Ising model on the rhombohedral lattice of chains, with J₁, J₂, J₃, J₄ and J₇

The infinite rhombohedral lattice of chains consists of the integer points (x, y, z) with x − y ≡ z mod 3, with metric R² = 10x² + 10xy + 10y² + z². Each site has a spin σ = ±1, and H = Σ J σᵢσⱼ, counting each pair once, with couplings labelled by symmetry class.

class | R² | example | pairs per site
1 | 9 | (0,0,0) to (0,0,3) | 1
2 | 11 | (0,0,0) to (1,0,1) | 3
3 | 14 | (0,0,0) to (0,1,2) | 3
4 | 26 | (0,0,0) to (1,0,4) | 3
7 | 36 | (0,0,0) to (0,0,6) | 1

Bound the ground-state energy per site, E₀, for (J₁, J₂, J₃, J₄, J₇) = (2, −1, 1, 2, 2), (6, −5, −1, 1, 2), (8, 1, −1, 1, 4) and (−6, 1, 4, 2, −4).

With spatial averages C = ⟨σᵢσⱼ⟩, the energy per site is E = J₁C₁ + 3J₂C₂ + 3J₃C₃ + 3J₄C₄ + J₇C₇. An inequality that holds in every state of a small cluster can be averaged over all the cluster's symmetry images. That makes it a linear constraint on these moments in any configuration, periodic or not. Below, a, b, c, … are the values on a cluster's sites, in order, and brackets give the classes of their pairs. Each step adds a constraint that the last optimum violates, and minimizes E again. The steps were picked from a wider search, with the final certificate known.

For (2, −1, 1, 2, 2), E = 2C₁ − 3C₂ + 3C₃ + 6C₄ + 2C₇. Term by term, E ≥ −16 at the moments (C₁, C₂, C₃, C₄, C₇) = (−1, 1, −1, −1, −1).
On the triangle a (1,0,−2), b (0,0,0), c (0,1,2) [ab, bc in class 3; ac in 4], ⟨(a+b+c)²⟩ = 3 + 4C₃ + 2C₄ ≥ 1, as the sum is odd, so L₁ = 1 + 2C₃ + C₄ ≥ 0. It was −2 at the last optimum; now linear programming gives E ≥ −13 at (−1, 1, 0, −1, −1).
On the straight row a (0,0,−3), b (0,0,0), c (0,0,3) [ab, bc in 1; ac in 7], (a+b+c)² ≥ 1 gives L₂ = 1 + 2C₁ + C₇ ≥ 0. It was −2; now E ≥ −11 at (0, 1, 0, −1, −1).
On (0,0,−3), (0,0,0), (1,0,1) [ab in 1; bc in 2; ac in 4], (a−b+c)² ≥ 1 gives L₃ = 1 − C₁ − C₂ + C₄ ≥ 0. It was −1; now E ≥ −9 at (−1, 1, 0, −1, 1).
On (0,0,0), (0,1,2), (0,0,6) [ab in 3; bc in 4; ac in 7], (b+c−a)² ≥ 1 gives L₄ = 1 − C₃ + C₄ − C₇ ≥ 0. It was −1; now E ≥ −17/2 at (−1/2, 1/2, 0, −1, 0).
The certificate is E + 17/2 = (7/4)L₁ + (5/2)L₂ + 3L₃ + (1/2)L₄ + (3/4)(1 + C₄), in which no term is negative. From above, a search of periodic cells suggests σ = −1 only where z ≡ 0, 1, 2, 3 mod 8 (8-site cell). Per cell 6 of 8, 6 of 24, 12 of 24, 24 of 24 and 4 of 8 pairs are antiparallel, which matches the optimum, so E₀ = −17/2.
Relative to the ordering energy (a uniformly random configuration’s energy minus this one’s), 17/2, the gap went 88%, 53%, 29%, 5.9%, 0, and dropping one constraint reopens it to 41% (L₁), 53% (L₂), 29% (L₃) or 5.9% (L₄). For general couplings the multipliers are (J₁ − 3J₂ + 6J₃ − 2J₇)/4 on L₁, (J₁ − 3J₂)/2 on L₂, −3J₂ on L₃, (J₁ − 3J₂ − 2J₇)/2 on L₄ and (21J₂ + 12J₄ + 6J₇ − 3J₁ − 6J₃)/4 on (1 + C₄). Varying J₇ alone, the proof holds for 3/2 ≤ J₇ ≤ 5/2.

For (6, −5, −1, 1, 2), E = 6C₁ − 15C₂ − 3C₃ + 3C₄ + 2C₇. With L₁ to L₄, E ≥ −65/3 at (−1/3, 1, 1, −1/3, −1/3).
On (0,0,0), (1,0,1), (0,0,3) [ac in 1; ab in 2; bc in 3], (a−b+c)² ≥ 1 gives L₅ = 1 + C₁ − C₂ − C₃ ≥ 0. It was −4/3; now E ≥ −53/3 at (−1/3, 1, −1/3, −1/3, −1/3).
On (0,0,0), (1,0,1), (0,1,2) [ab, bc in 2; ac in 3], (a−b+c)² ≥ 1 gives L₆ = 1 − 2C₂ + C₃ ≥ 0. It was −4/3; now E ≥ −14 at (0, 2/3, 1/3, −1/3, −1).
The certificate is E + 14 = (3/2)L₂ + 3L₃ + 6L₅ + 3L₆ + (1/2)(1 + C₇). Take σ = −1 only where x + 2y − z ≡ 0, 1 mod 4 (4-site cell). Per cell 2 of 4, 2 of 12, 4 of 12, 8 of 12 and 4 of 4 pairs are antiparallel, which matches the optimum, so E₀ = −14.
Relative to the ordering energy, 14, the gap went 55%, 26%, 0, and dropping one constraint reopens it to 11% (L₂), 21% (L₃), 55% (L₅) or 26% (L₆). As C₁ = (1/2)L₂ − (1/2)(1 + C₇), any configuration within ε of E₀ has −ε ≤ C₁ ≤ (1/3)ε.

For (8, 1, −1, 1, 4), E = 8C₁ + 3C₂ − 3C₃ + 3C₄ + 4C₇. With L₁ to L₆, E ≥ −13 at (0, −1, 1, −1, −1).
On the sites of L₁, (a−b+c)² ≥ 1 gives L₇ = 1 − 2C₃ + C₄ ≥ 0. It was −2; now E ≥ −10 at (−1/2, −1, 0, −1, 0).
On the sites of L₃, (a+b+c)² ≥ 1 gives L₈ = 1 + C₁ + C₂ + C₄ ≥ 0. It was −3/2; now E ≥ −17/2 at (0, −1, 1/2, 0, −1).
On the sites of L₄, (a−b+c)² ≥ 1 gives L₉ = 1 − C₃ − C₄ + C₇ ≥ 0. It was −1/2; now E ≥ −8 at (0, −2/3, 1/3, −1/3, −1).
The certificate is E + 8 = (5/2)L₂ + L₇ + 3L₈ + L₉ + (1/2)(1 + C₇). Take σ = −1 only where x + 2y + z ≡ 0, 1 mod 4 (4-site cell). Per cell 2 of 4, 10 of 12, 4 of 12, 8 of 12 and 4 of 4 pairs are antiparallel, which matches the optimum, so E₀ = −8.
Relative to the ordering energy, 8, the gap went 63%, 25%, 6.3%, 0, and dropping one constraint reopens it to 50% (L₂), 25% (L₇), 25% (L₈) or 6.3% (L₉). The simpler choice of σ = −1 only where z ≡ 0 mod 2 (2-site cell) has moments (−1, −1, 1, 1, 1), so the certificate's nonzero term is 1 + C₇ = 2, and it lies (1/2)·2 = 1 above the lower bound.

For (−6, 1, 4, 2, −4), E = −6C₁ + 3C₂ + 12C₃ + 6C₄ − 4C₇. With L₁ to L₉, E ≥ −19 at (1, −1, −1, 1, 1).
On the sites of L₃, (b+c−a)² ≥ 1 gives L₁₀ = 1 − C₁ + C₂ − C₄ ≥ 0. It was −2; now E ≥ −17 at (1, −1/3, −1/3, −1/3, 1).
The certificate is E + 17 = 7L₁ + 2L₄ + 3L₁₀ + 3(1 − C₁) + 2(1 − C₇). Take σ = −1 only where y ≡ 0 mod 2 (2-site cell). Per cell 0 of 2, 4 of 6, 4 of 6, 4 of 6 and 0 of 2 pairs are antiparallel, which matches the optimum, so E₀ = −17.
Relative to the ordering energy, 17, the gap went 12%, 0, and dropping one constraint reopens it to 82% (L₁), 12% (L₄) or 12% (L₁₀). For general couplings the multipliers are J₂ + J₃ + J₄ on L₁, 2J₂ − J₃ + 2J₄ on L₄, 3J₂ on L₁₀, −J₁ − 3J₂ on (1 − C₁) and J₃ − 2J₂ − 2J₄ − J₇ on (1 − C₇). Varying J₂ alone, the proof holds for 0 ≤ J₂ ≤ 2.

The searches whose results were kept took 0.01 s, with candidate clusters and inequalities already listed.